A random-field ferromagnet on the two-leg ladder, repeating every 24 sites

The infinite two-leg ladder consists of the integer points (x, y) with y = 0 or 1, with metric R² = x² + y². Spins σ = ±1 have H = −Σ J σσ′ − Σ η σ, with bonds on the pairs at R² = 1. The couplings have period (12,0). A cell's sites are a (0,0), b (1,0), c (2,0), d (3,0), e (4,0), f (5,0), g (6,0), h (7,0), i (8,0), j (9,0), k (10,0), l (11,0), m (0,1), n (1,1), o (2,1), p (3,1), q (4,1), r (5,1), s (6,1), t (7,1), u (8,1), v (9,1), w (10,1), x (11,1). Two letters name a bond, which may cross into the next cell. Unless listed, J = 1 and η = 0.

Sample 1: η = −1 on f, n, u; η = 1 on b, l, r, v; η = 2 on d; η = −3 on s; η = 3 on c, m, p.
Sample 2: η = −1 on f, x; η = 1 on c, k, n; η = −2 on o, t, u; η = 2 on w; η = −3 on b, h, i; η = 3 on e, l, q, r.
Sample 3: η = −1 on g, i; η = 1 on a, f, p, s; η = −2 on e, t; η = 2 on v; η = −3 on j; η = 3 on d, m.
Sample 4: η = −1 on s; η = 1 on j, m, x; η = −2 on i, t, v; η = 2 on o; η = −3 on g, q; η = 3 on k, u.

Bound each sample's ground-state energy per cell, E₀, over all configurations of the infinite lattice.

Per cell, E = −S + 2W, where S is the sum of the strengths |J| and |η|, and W is that sum over the broken (positive) terms. A path of bonds between opposite fields, written [a…b], must break a bond or an end's field. If such paths are weighted so that those through each term add to at most its strength, their total weight is at most W. Those tried here repeat no letter and have at most 6 terms.

Sample 1 has S = 57. Its shortest candidates have 3 terms ([bn], [fr], [mn], [rs], [uv]), and the best weights give W ≥ 3. Breaking uv, n, r in every cell (a single letter is a field) would pay for these, but gives [def] no break. Allowing up to 4, 5, 6 terms (9, 29, 49 candidates) gives 4, 5, 6.
The certificate puts weight 1 on [fr], [mn], [pqrs], [stuv], [defgs], [lkjiu]. So E₀ ≥ −57 + 2·6 = −45.
Setting σ = +1 on the whole cell breaks f, n, s, u, so W = 6 and E₀ = −45. The shortest paths proved 50% of W.

Sample 2 has S = 70. Its shortest candidates have 3 terms ([bc], [bn], [co], [ef], [fr], [lx], [no], [wx]), and the best weights give W ≥ 4. Breaking c, f, n, x in every cell would pay for these, but gives [bal] no break. Allowing up to 4, 5 terms (18, 52 candidates) gives 9, 11.
The certificate puts weight 1 on [bn], [co], [fr], [wx], [bal], [ijk], [opq], [rst], [uvw], [bcde], [efgh]. So E₀ ≥ −70 + 2·11 = −48.
Setting σ = −1 only on b, g, h, i, s, t, u breaks ab, bc, bn, fg, ij, rs, uv, f, o, x, so W = 11 and E₀ = −48. The shortest paths proved 36% of W. A ground state can break terms with spare strength only at zero density, and here these are am, dp, eq, gs, hi, ht, iu, jv, kl, kw, lx, mn, mx, no, qr, tu, e, h, i, l, q, r, t, u.

Sample 3 has S = 57. Its shortest candidates have 3 terms ([de], [ef], [fg], [gs], [jv], [st]), and the best weights give W ≥ 4. Breaking de, jv, f, s in every cell would pay for these, but gives [eqp] no break. Allowing up to 4, 5 terms (11, 31 candidates) gives 6, 7.
The certificate puts weight 1 on [de], [fg], [jv], [st], [eqp], [tuv], [alkj]. So E₀ ≥ −57 + 2·7 = −43.
Setting σ = −1 only on e, f, g, h, i, j, q, r, s, t, u breaks de, jk, jv, pq, uv, f, s, so W = 7 and E₀ = −43. The shortest paths proved 57% of W.

Sample 4 has S = 60. Its shortest candidates have 3 terms ([ij], [iu], [jv], [tu], [uv]), and the best weights give W ≥ 4. Breaking iu, tu, uv, j in every cell would pay for these, but gives [ijk] no break. Allowing up to 4, 5, 6 terms (11, 26, 57 candidates) gives 6, 6, 7.
The certificate puts weight 1 on [ij], [iu], [tu], [uv], [kjv], [opq], [ocdeq]. So E₀ ≥ −60 + 2·7 = −46.
Setting σ = −1 only on d, e, f, g, h, i, p, q, r, s, t breaks cd, ij, iu, op, tu, v, so W = 7 and E₀ = −46. The shortest paths proved 57% of W.

All this took 0.4 s.